Three different atoms in a one-dimensional trap

Atoms A, B and C of masses 4, 1 and 2 move on a continuous line, each in a harmonic trap with ħ = ω = 1. Pairs repel by gδ(x − x′), with g(AB) = 2, g(AC) = 3 and g(BC) = 1. E is the second level of odd parity of the internal motion, without the centre of mass's ½.

Bounds are rounded outwards (lower ones down, upper ones up). Gaps come from the printed numbers.

In mass-scaled coordinates this is a plane oscillator, where a pair of reduced mass μ makes a δ line of strength γ = g√μ: 2√(4/5) = 1.7889 for AB, 3√(4/3) = 3.4641 for AC and 1√(2/3) = 0.81650 for BC. Each ordering fills a wedge of angle φ, with cos²φ = (4/5) × (4/3)/4² = 1/15 (75.037°) for BAC, cos²φ = (4/5) × (2/3)/1² = 8/15 (43.089°) for ABC and cos²φ = (4/3) × (2/3)/2² = 2/9 (61.874°) for ACB. Free levels are 2, 2, 4, 4, 4, 4, 6, 6, …, and hard cores on all three pairs give 1 + 180°/61.874° in ACB, so 2 ≤ E ≤ 3.910.

In the free states with (1, 0) and (0, 1) quanta along and across AB, √π V = 1.7889 × [[1, 0], [0, 0]] + 3.4641 × [[1/15, 0.2494], [0.2494, 14/15]] + 0.81650 × [[8/15, −0.4989], [−0.4989, 7/15]] ≈ [[2.455, 0.457], [0.457, 3.614]], with eigenvalues 2.296 and 3.773, so first order estimates 2 + 3.773/√π = 4.129, beyond even the hard-core value.

Weinstein weakens each line by letting it act on only n Hermite modes. With G their free resolvent, each negative eigenvalue of 1/γ + G(ε) is a level lifted above ε. Take ε = 2.91 and the mode x exp(−x²/2), which leaves 1.41 for the motion across. On one line G = Γ(−0.455)/2Γ(0.045) = −0.0826. Between lines whose directions differ by θ, √π G = Σⱼ C(2j, j) 4⁻ʲ cos²ʲ⁻¹θ (cos²θ − 2j sin²θ)/(2j + 2 − ε):
AB and AC, θ = 75.037°: √(1/15) × [−1/0.91 − (9/10)/1.09 − (11/120)/3.09 − (83/10800)/5.09 − 0.000600/7.09 + …], so the whole series gives G = −0.2849
AB and BC, θ = 43.089°: √(8/15) × [−1/0.91 − (1/5)/1.09 − (4/15)/3.09 − (136/675)/5.09 − (448/3375)/7.09 + …], so G = −0.5954
AC and BC, θ = 180° − 61.874°: −√(2/9) × [−1/0.91 − (2/3)/1.09 − (13/54)/3.09 − (50/729)/5.09 − (35/1944)/7.09 + …], so G = 0.4801.
On AB, AC and BC, 1/γ + G = [[0.5590 − 0.0826, −0.2849, −0.5954], [−0.2849, 0.2887 − 0.0826, 0.4801], [−0.5954, 0.4801, 1.2247 − 0.0826]], with eigenvalues −0.0026, 0.127 and 1.70. Of two free levels under 2.91, one can stay, so E ≥ 2.91. At 2.96, [[0.523, −0.282, −0.576], [−0.282, 0.253, 0.473], [−0.576, 0.473, 1.189]] lifts zero of two, too few.

Rayleigh–Ritz with polynomials in each wedge's polar coordinates gives upper bounds. Gaps are relative to the shift from 2, about 0.927.
n | trial functions | lower | upper | gap | time
1 | 6 | 2.91 | 3.18 | 29% | 0.11 s
2 | 18 | 2.9254 | 2.9295 | 0.44% | 0.14 s
4 | 60 | 2.92665 | 2.92685 | 0.022% | 0.17 s
8 | 126 | 2.926811 | 2.926840 | 0.0031% | 0.24 s
16 | 270 | 2.9268351 | 2.9268397 | 0.00050% | 0.46 s
32 | 432 | 2.92683891 | 2.92683969 | 8.4×10⁻⁵% | 1.2 s
So 2.92683891 ≤ E ≤ 2.92683969. Eight modes give 2.922 without AB (whose trial ⟨V⟩ is 0.013), 2.834 without AC (whose trial ⟨V⟩ is 0.261) and 2.893 without BC (whose trial ⟨V⟩ is 0.131).

The same methods enclose the other low levels of this symmetry.
level | free | bounds (lower at n = 8) | all cores hard
lowest | 2 | [2.833667, 2.833688] | 1 + 180°/75.037° ≈ 3.399 in BAC
third | 4 | [4.224284, 4.224288] | 1 + 180°/43.089° ≈ 5.177 in ABC
fourth | 4 | [4.763613, 4.763683] | 3 + 180°/75.037° ≈ 5.399 in BAC
fifth | 4 | [4.850314, 4.850407] | 1 + 360°/75.037° ≈ 5.798 in BAC
sixth | 4 | [5.099441, 5.099443] | 3 + 180°/61.874° ≈ 5.909 in ACB

Scaling all couplings:
g(AB), g(AC), g(BC) | lower at n = 16 | upper
0.2, 0.3, 0.1 | 2.1902772 | 2.1902774
1, 1.5, 0.5 | 2.6518835 | 2.6518851
4, 6, 2 | 3.2489965 | 3.2490062
20, 30, 10 | 3.7664631 | 3.7664726